SU(2) electrons at fillings 1/2, 4/5 and 4/3 of the n = 2 Landau level, near a stronger dielectric

Electrons with two degenerate flavours on the infinite plane are confined to the n = 2 Landau level, with ν particles per flux quantum. Lengths are in magnetic lengths ℓ, and energies in e²/ℓ. A half-space with 9 times the host's permittivity begins at distance 0.4, which gives each unit charge an image −0.8. The pair potential is v(r) = 1/r − 0.8/√(r² + 0.64), with transform v̂(k) = 2π(1 − 0.8 exp(−0.8k))/k. The level's form factor is F = 1 − x + (1/8)x², with x = k². We bound ε, the least interaction energy per particle less the uniform mean field, over all flavour states, in this projected model.

Bounds are rounded outwards: lower ones and their terms down, and upper ones (the trial states' energies) up. Gaps and percentages come from the printed numbers.

The guiding centres Rⱼ have a structure factor s = ⟨|Σⱼ exp(ik·Rⱼ)|²⟩/N ≥ 0, averaged over angles and without the mean density's peak. Write x = k² and [f] = ∫s f exp(−x/2) dx. A particle has on average aₘ = 2ν − 2(−1)ᵐ + [Lₘ] ≥ 0 partners of relative angular momentum m, with Laguerre's Lₘ(x). Swapping a pair's flavours gives −(−1)ᵐ, so the SU(2) generators' structure factor, also nonnegative, has moments [Lₘ]′ = 3 − (3/2)aₘ for even m and −3 + (1/2)aₘ for odd m. Pairs of holes can't be negative in number either, so aₘ ≥ 12 − 12/ν for odd m and 4 − 4/ν for even m. With U = (1 − x + (1/8)x²)² v̂/(4π), ε = ε₀ + [U]/2, where ε₀ = −½∫U exp(−x/2) dx = −0.22323, rounded down. Since s ≥ 0, any W ≤ U has [W] ≤ [U], and any Y ≥ 0 has [Y] ≥ 0. A certificate is a W whose moment the constraints bound from below. Interval arithmetic proves each inequality for all x > 0.

ν = 1/2.
W = 0.0504L₀ − 0.00005L₁ + 0.03245L₂ − 0.00005L₃ + 0.04955L₄ + 0.00475L₅ = 0.13705 − 0.28665x + 0.3771x²/2 − 0.24565x³/6 + 0.0733x⁴/24 − 0.00475x⁵/120 ≤ U
Y = 0.0002L₀ − 0.0001L₁ + 0.0001L₂ − 0.0001L₃ + 0.0001L₄ − 0.0001L₅ = 0.0001 + 0.0003x − 0.0006x²/2 + 0.0007x³/6 − 0.0004x⁴/24 + 0.0001x⁵/120 ≥ 0

x | 0.5 | 1.2 | 2.4 | 4 | 7.9 | 9.6 | 17.8
U | 0.1089 | 0.0001 | 0.1147 | 0.2096 | 0.1323 | 1.284 | 59.95
W | 0.0359 | 0.0001 | 0.0673 | 0.1283 | 0.1321 | 1.252 | 59.74
Y | 0.0002 | 0.0002 | 0.0002 | 0.0006 | 0.0020 | 0.0049 | 0.3843

So [W] − [Y]′ = 0.2534 − 0.2741ν + 0.0507a₀ + 0.0326a₂ + 0.0497a₄ + 0.0048a₅, and ε ≥ −0.22323 + 0.05817 = −0.16506.

ν = 4/5.
W = 0.04645L₀ + 0.0305L₂ + 0.0457L₄ + 0.003L₅ = 0.12565 − 0.2588x + 0.3347x²/2 − 0.2128x³/6 + 0.0607x⁴/24 − 0.003x⁵/120 ≤ U
Y = 0.0001L₀ ≥ 0

x | 0.5 | 1.2 | 2.5 | 4 | 7.2 | 9.5 | 15 | 26.9
U | 0.1089 | 0.0001 | 0.1265 | 0.2096 | 0.0132 | 1.170 | 24.83 | 397
W | 0.0338 | −0.00003 | 0.0668 | 0.1201 | 0.0130 | 1.028 | 23.25 | 396
Y | 0.0001 | 0.0001 | 0.0001 | 0.0001 | 0.0001 | 0.0001 | 0.0001 | 0.0001

So [W] − [Y]′ = 0.239 − 0.2513ν + 0.0466a₀ + 0.0305a₂ + 0.0457a₄ + 0.003a₅, and ε ≥ −0.22323 + 0.01898 = −0.20425.

ν = 4/3.
W = 0.049585L₀ + 0.03216L₂ + 0.04858L₄ + 0.00408L₅ = 0.134405 − 0.27904x + 0.36444x²/2 − 0.23512x³/6 + 0.06898x⁴/24 − 0.00408x⁵/120 ≤ U
Y = 0.00001L₀ ≥ 0

x | 0.5 | 1.2 | 2.5 | 4 | 7.6 | 9.6 | 15 | 20.6
U | 0.1089 | 0.0001 | 0.1265 | 0.2096 | 0.0636 | 1.284 | 24.83 | 121
W | 0.0357 | 0.0001 | 0.0723 | 0.1268 | 0.0635 | 1.219 | 24.38 | 121
Y | 0.00001 | 0.00001 | 0.00001 | 0.00001 | 0.00001 | 0.00001 | 0.00001 | 0.00001

So [W] − [Y]′ ≥ 0.03662 + 0.0496(a₀ − 1) + 0.03216(a₂ − 1) + 0.04858(a₄ − 1) + 0.00408(a₅ − 3), and ε ≥ −0.22323 + 0.01831 = −0.20492.

Upper bounds come from Hartree–Fock states with full flavours and one partly filled. Uniform occupation f of a flavour gives its particles fε₀.

State | ν = 1/2 | ν = 4/5 | ν = 4/3
uniform occupation | −0.1116 | −0.1785 | −0.1860
stripes | −0.1455 (period 6.2) | −0.1895 (period 6) | −0.1965 (period 6.1)
triangular Wigner crystal | −0.1330 | −0.1911 (of holes) | −0.1935
triangular crystal of 2-particle bubbles | −0.1389 | −0.1905 (of holes) | −0.1975
triangular crystal of 3-particle bubbles | −0.1441 | −0.1855 (of holes) | −0.1969
triangular crystal of 4-particle bubbles | −0.1433 | – | −0.1942

Optimized lower bounds follow, first from the pair constraints up to a given m, and last with one group of them left out.

Constraints | ν = 1/2 | ν = 4/5 | ν = 4/3 | Time
s ≥ 0 alone | −0.2233 | −0.2233 | −0.2233 | –
m ≤ 1 | −0.2233 | −0.2233 | −0.2233 | 0.2 s
m ≤ 3 | −0.2233 | −0.2233 | −0.2233 | 0.2 s
m ≤ 5 | −0.1639 | −0.2041 | −0.2050 | 0.2 s
m ≤ 7 | −0.1639 | −0.2028 | −0.2050 | 0.2 s
m ≤ 11 | −0.1637 | −0.2027 | −0.2049 | 0.2 s
m ≤ 15 | −0.1637 | −0.2027 | −0.2049 | 0.4 s
m ≤ 19 | −0.1637 | −0.2027 | −0.2049 | 0.4 s
m ≤ 19 without aₘ ≥ 0 | −0.2233 | −0.2233 | −0.2049 | –
m ≤ 19 without the flavour channel | −0.1637 | −0.2027 | −0.2049 | –
m ≤ 19 without hole pairs | – | – | −0.2233 | –

With gaps relative to the best trial energy:
At ν = 1/2, −0.1637 ≤ ε ≤ −0.1455 (13%); at maximal polarization, the pair constraints of the one partly filled flavour give ε ≥ −0.1630.
At ν = 4/5, −0.2027 ≤ ε ≤ −0.1911 (6.1%); at maximal polarization, the pair constraints of the one partly filled flavour give ε ≥ −0.1942.
At ν = 4/3, −0.2049 ≤ ε ≤ −0.1975 (3.7%); at maximal polarization, the pair constraints of the one partly filled flavour give ε ≥ −0.2013.

The first amplitudes at the relaxations' optima are uncertified, and 0 means under 0.0005.

m | 0 | 1 | 2 | 3 | 4 | 5 | 6 | 7
pseudopotential Vₘ | 0.193 | 0.0963 | 0.128 | 0.0895 | 0.128 | 0.0697 | 0.0539 | 0.0461
ν = 1/2: aₘ with pair constraints | 0 | 2.19 | 0 | 0.44 | 0 | 0 | 2.45 | 2.75
in the best trial state | 0 | 1.96 | 0 | 1.29 | 0 | 1.61 | 0 | 1.96
ν = 4/5: aₘ with pair constraints | 0 | 3.22 | 0 | 2.93 | 0 | 0.79 | 4.23 | 0
in the best trial state | 0 | 3.00 | 0 | 3.04 | 0 | 3.18 | 0 | 3.35
ν = 4/3: aₘ with pair constraints | 1.00 | 4.38 | 1.00 | 3.92 | 1.00 | 3.00 | 3.22 | 3.40